Two protons and four neutrons in the 0d5/2 shell with J = 0 and J = 2 pairing: bounds on the lowest I = 5, T = 1 level

Two protons and four neutrons occupy one j = 5/2 orbit, a finite basis of 12 states, as in the simplest model of ²²Ne on a ¹⁶O core. In MeV,
H = −n₀ − n₂,
where n_J counts the pairs of angular momentum J = 0, …, 5 (isospin 1 for even J, 0 for odd). Bound E, the lowest of the two levels with total spin I = 5 and isospin T = 1.

Bounds are rounded outwards (lower ones down, upper ones up). Gaps and percentages come from the printed numbers.

⟨H⟩ depends only on the mean n_J ≥ 0, so minimizing it under any conditions that every state obeys bounds E from below. There are 6·5/2 = 15 pairs, so E ≥ 15·(−1) = −15. Written as a sum over pairs, T² fixes Y = n₀ + n₂ + n₄ at T(T + 1)/2 + 3·6·4/8 = 10. Likewise I² fixes X = 2 n₁ + 6 n₂ + 12 n₃ + 20 n₄ + 30 n₅ at I(I + 1) + 6·4·j(j + 1) = 30 + 210 = 240. These sum rules give −7.86, at n₂ = 55/7, n₄ = 15/7 and n₅ = 5.

The square of the rank-k multipole operator (k = 2, …, 5) can't be negative. Recoupled into pairs, it is G_k = 6 + 2 Σ R_k(J) n_J ≥ 0, with R_k(J) = −6(−1)^J{5/2 5/2 J; 5/2 5/2 k} (a 6j symbol). The isovector one (k ≥ 1) is G′_k = 18 + 2 (Σ_(J even) − 3 Σ_(J odd)) R_k(J) n_J ≥ 0. The SO(5) quasi-spin Casimir gives n₀ = [(6 − v)(12 − v)/4 + t(t + 1) − 2]/6 at seniority v and reduced isospin t. State counting allows (v, t) = (4, 1) and (4, 0), with n₀ = 2/3 and 1/3, so 1/3 ≤ n₀ ≤ 2/3.

Of these 11 inequalities the minimum violates three. Each step imposes the violated one that raises the bound most. Bounds come from the unrounded minima.
1. G′₁ = 18 − (70 n₀ − 186 n₁ + 46 n₂ − 66 n₃ − 10 n₄ + 150 n₅)/35 is −92/7 there. Imposing G′₁ ≥ 0 gives E ≥ −5.81, at n₁ ≈ 1.03, n₂ = 325/56, n₄ = 235/56 and n₅ ≈ 3.97. In its place, G₄ (which was −2.3) would give −7.56 and n₀ ≥ 1/3 would give −7.72.
2. Imposing n₀ ≥ 1/3 gives E ≥ −5.67, at n₀ = 1/3, n₁ ≈ 1.027, n₂ ≈ 5.327, n₄ = 243/56 and n₅ ≈ 3.973. In its place, G₄ (which was −1.3) would give no gain.
3. G₄ = 6 + (42 n₀ − 6 n₁ − 21 n₂ + 19 n₃ − 7 n₄ + n₅)/21 is −0.211 there. Imposing G₄ ≥ 0 gains nothing, but moves the minimum to n₀ = 1/3, n₁ = 9/10, n₂ ≈ 5.33, n₃ ≈ 0.197, n₄ = 243/56 and n₅ = 281/72.
Now all 11 hold. The linear program's multipliers give a certificate, in which no term after the first is negative in this sector. Using Σ n_J = 15,
H = −317/56 + (5/32) G′₁ + (3/7) (n₀ − 1/3) − (5/28) (Y − 10) + (3/56) (X − 240) ≥ −317/56.
Leaving out one group at a time, the linear program falls to −7.31 without the G′_k and to −5.81 without seniority, and can spare the even-rank G_k or the odd-rank G_k.

Trial states in this sector bound E from above. One of greatest G₂, with n_J ≈ 0.56, 0.92, 3.26, 1.53, 6.18, 2.55, gives E ≤ −3.81. The best I = 5, T = 1 vector in 8 determinants (10 ms), with n_J ≈ 0.33, 0.63, 4.06, 1.61, 5.61, 2.77, gives E ≤ −4.39. The best vector's excess of 1.28 MeV over −5.67 comes from the certificate's terms (multiplier times value in the unrounded state), led by (5/32)·8.11 for G′₁ (99%). The other 1% is rounding.

For O of the form a†a†a† (T1) or a†a†a (T2), the three-body terms of O†O + OO† ≥ 0 cancel, which leaves 25 matrix conditions on the n_J, of size ≤ 6. Step 3 violates eight, above all T2 at rank 7/2 and isospin 1/2. That one implies 23 n₀ + 150 n₁ − 47 n₂ + 200 n₃ + 25 n₄ − 58 n₅ ≥ 0, where step 3 has −186, and this cut alone gives −5.62. With all 25, a minimum (uncertified) has n_J ≈ 0.34, 0.39, 4.90, 1.31, 4.76, 3.30.
conditions | E ≥ | gap | time
sum rules | −7.86 | 347% | <1 ms
linear program | −5.67 | 128% | 1 ms
+ T1 | −5.34 | 95% | 10 ms
+ T2 | −5.24 | 85% | 30 ms
Gaps to the upper bound are shares of the 1 MeV spread of the pair energies. So −5.24 ≤ E ≤ −4.39 MeV, with the lower bound from the T2 row, whose own certificate isn't printed.

Nearby spins have these numbers of levels, two lower bounds and upper bound.
I | levels | linear program | + T1, T2 | E ≤
1 | 1 | −7.02 | −6.18 | −5.53
2 | 5 | −6.95 | −6.18 | −5.89
3 | 3 | −6.63 | −6.09 | −5.42
4 | 5 | −6.20 | −5.72 | −5.23
5 | 2 | −5.67 | −5.24 | −4.39
6 | 3 | −5.02 | −4.63 | −4.13
7 | 1 | −4.13 | −3.81 | −3.07
8 | 1 | −3.42 | −2.68 | −2.64
The lowest T = 1 level lies at or below −5.89. Run on all 9 possible spins, listed or not, the linear program leaves I ≤ 4 for it, the least bound among the rest being −5.67 at I = 5. Adding T1 and T2 leaves I ≤ 3, the least bound among the rest being −5.72 at I = 4.